Seven strictly correlated electrons in a row of four Gaussian dots

On a continuous line, the density ρ is a sum of normalized peaks, with weights 2 for exp(−0.5x²), 3 for exp(−(x − 4)²), 0.75 for exp(−0.25(x − 7)²) and 1.25 for exp(−0.5(x − 10)²). Pairs at distance d repel with w = 1/(d + 1). V is the least mean repulsion of any plan, a joint distribution of the seven positions with density ρ.

Bounds on the repulsion are rounded outwards (lower ones down, upper ones up). Gaps come from the printed numbers.

Let N(x) be the mean number to the left of x. For falling, convex w, Seidl's plan is optimal (Colombo, De Pascale and Di Marino): draw t uniformly from (0, 1), and put the electrons where N(x) = t, t + 1, t + 2, t + 3, t + 4, t + 5 and t + 6. It keeps the count in every interval as steady as whole numbers allow. Here the electrons' territories meet at x = 0.00, 2.28, 3.69, 4.29, 5.33 and 9.27.

To bound its energy, cut t into K equal slices. Since w is convex, a pair's mean repulsion in a slice is at least w at its mean distance (Jensen), and at most the chord of w there, drawn across all distances that the positions' ranges allow (w at the least, if they are unbounded). For K = 5, with the chords from unrounded positions:
t | ranges of the positions | mean positions | repulsion ≥ | ≤
0 to 0.2 | −∞ to −1.28, 0.00 to 0.25, 2.28 to 2.94, 3.69 to 3.82, 4.29 to 4.42, 5.33 to 6.14, 9.27 to 9.69 | −1.755, 0.126, 2.686, 3.754, 4.356, 5.686, 9.483 | 5.113 | 5.357
0.2 to 0.4 | −1.28 to −0.84, 0.25 to 0.52, 2.94 to 3.21, 3.82 to 3.93, 4.42 to 4.57, 6.14 to 7.11, 9.69 to 10.07 | −1.045, 0.386, 3.088, 3.875, 4.494, 6.635, 9.880 | 5.109 | 5.166
0.4 to 0.6 | −0.84 to −0.52, 0.52 to 0.84, 3.21 to 3.40, 3.93 to 4.05, 4.57 to 4.74, 7.11 to 8.01, 10.07 to 10.48 | −0.68, 0.68, 3.31, 3.99, 4.65, 7.56, 10.27 | 5.054 | 5.098
0.6 to 0.8 | −0.52 to −0.25, 0.84 to 1.28, 3.40 to 3.56, 4.05 to 4.17, 4.74 to 4.97, 8.01 to 8.75, 10.48 to 11.00 | −0.3865, 1.0445, 3.4809, 4.1097, 4.8485, 8.3976, 10.7228 | 4.990 | 5.036
0.8 to 1 | −0.25 to 0.00, 1.28 to 2.28, 3.56 to 3.69, 4.17 to 4.29, 4.97 to 5.33, 8.75 to 9.27, 11.00 to ∞ | −0.126, 1.690, 3.624, 4.229, 5.131, 9.021, 11.524 | 4.885 | 5.078

Averaging over the slices, with the last upper bound standing for V in gap/V:
K | V ≥ | V ≤ | gap/V | time
1 | 4.96 | 7.84 | 57% | 0.02 s
2 | 5.00 | 5.64 | 13% | 0.04 s
5 | 5.0302 | 5.1470 | 2.3% | 0.08 s
20 | 5.0368 | 5.0480 | 0.22% | 0.3 s
100 | 5.03743 | 5.03847 | 0.021% | 2 s
500 | 5.037484 | 5.037615 | 0.0026% | 8 s

The dual certificate is the Kantorovich potential u, whose slope at x is the leftward force from the other electrons when one is at x. With u(−∞) = 0, uncertified and from unrounded positions:
x | ρ | N(x) | the others | u′ | u
−2 | 0.11 | 0.046 | 0.1, 2.5, 3.7, 4.3, 5.5, 9.4 | 0.20 | 1.01
−1 | 0.48 | 0.317 | 0.4, 3.1, 3.9, 4.5, 6.7, 9.9 | 0.28 | 1.25
1 | 0.48 | 1.683 | −0.4, 3.5, 4.1, 4.8, 8.3, 10.7 | 0.04 | 1.56
2 | 0.14 | 1.962 | 0.0, 3.7, 4.3, 5.2, 9.2, 11.9 | 0.21 | 1.68
3 | 0.64 | 2.235 | −1.2, 0.3, 3.8, 4.4, 6.3, 9.8 | 0.42 | 1.98
4 | 1.7 | 3.513 | −0.7, 0.7, 3.3, 4.7, 7.6, 10.3 | −0.01 | 2.33
5 | 0.70 | 4.823 | −0.2, 1.3, 3.6, 4.2, 8.8, 11.1 | −0.48 | 1.96
6 | 0.20 | 5.173 | −1.4, 0.2, 2.9, 3.8, 4.4, 9.6 | −0.29 | 1.57
7 | 0.22 | 5.377 | −0.9, 0.5, 3.2, 3.9, 4.6, 10.0 | −0.16 | 1.35
8 | 0.23 | 5.599 | −0.5, 0.8, 3.4, 4.1, 4.7, 10.5 | −0.07 | 1.24
9 | 0.38 | 5.889 | −0.1, 1.6, 3.6, 4.2, 5.1, 11.4 | −0.03 | 1.19
10 | 0.52 | 6.362 | −0.9, 0.5, 3.2, 3.9, 4.5, 6.9 | −0.14 | 1.09
11 | 0.31 | 6.800 | −0.3, 1.3, 3.6, 4.2, 5.0, 8.7 | −0.16 | 0.93
12 | 0.068 | 6.971 | 0.0, 2.1, 3.7, 4.3, 5.3, 9.2 | −0.12 | 0.79

Moving the peaks, with their shapes fixed (K = 200):
centres | V ≥ | V ≤
0, 2, 3.5, 5 | 7.18724 | 7.18784
0, 3, 5.25, 7.5 | 5.85998 | 5.86046
0, 6, 10.5, 15 | 4.11485 | 4.11529
0, 8, 14, 20 | 3.62219 | 3.62274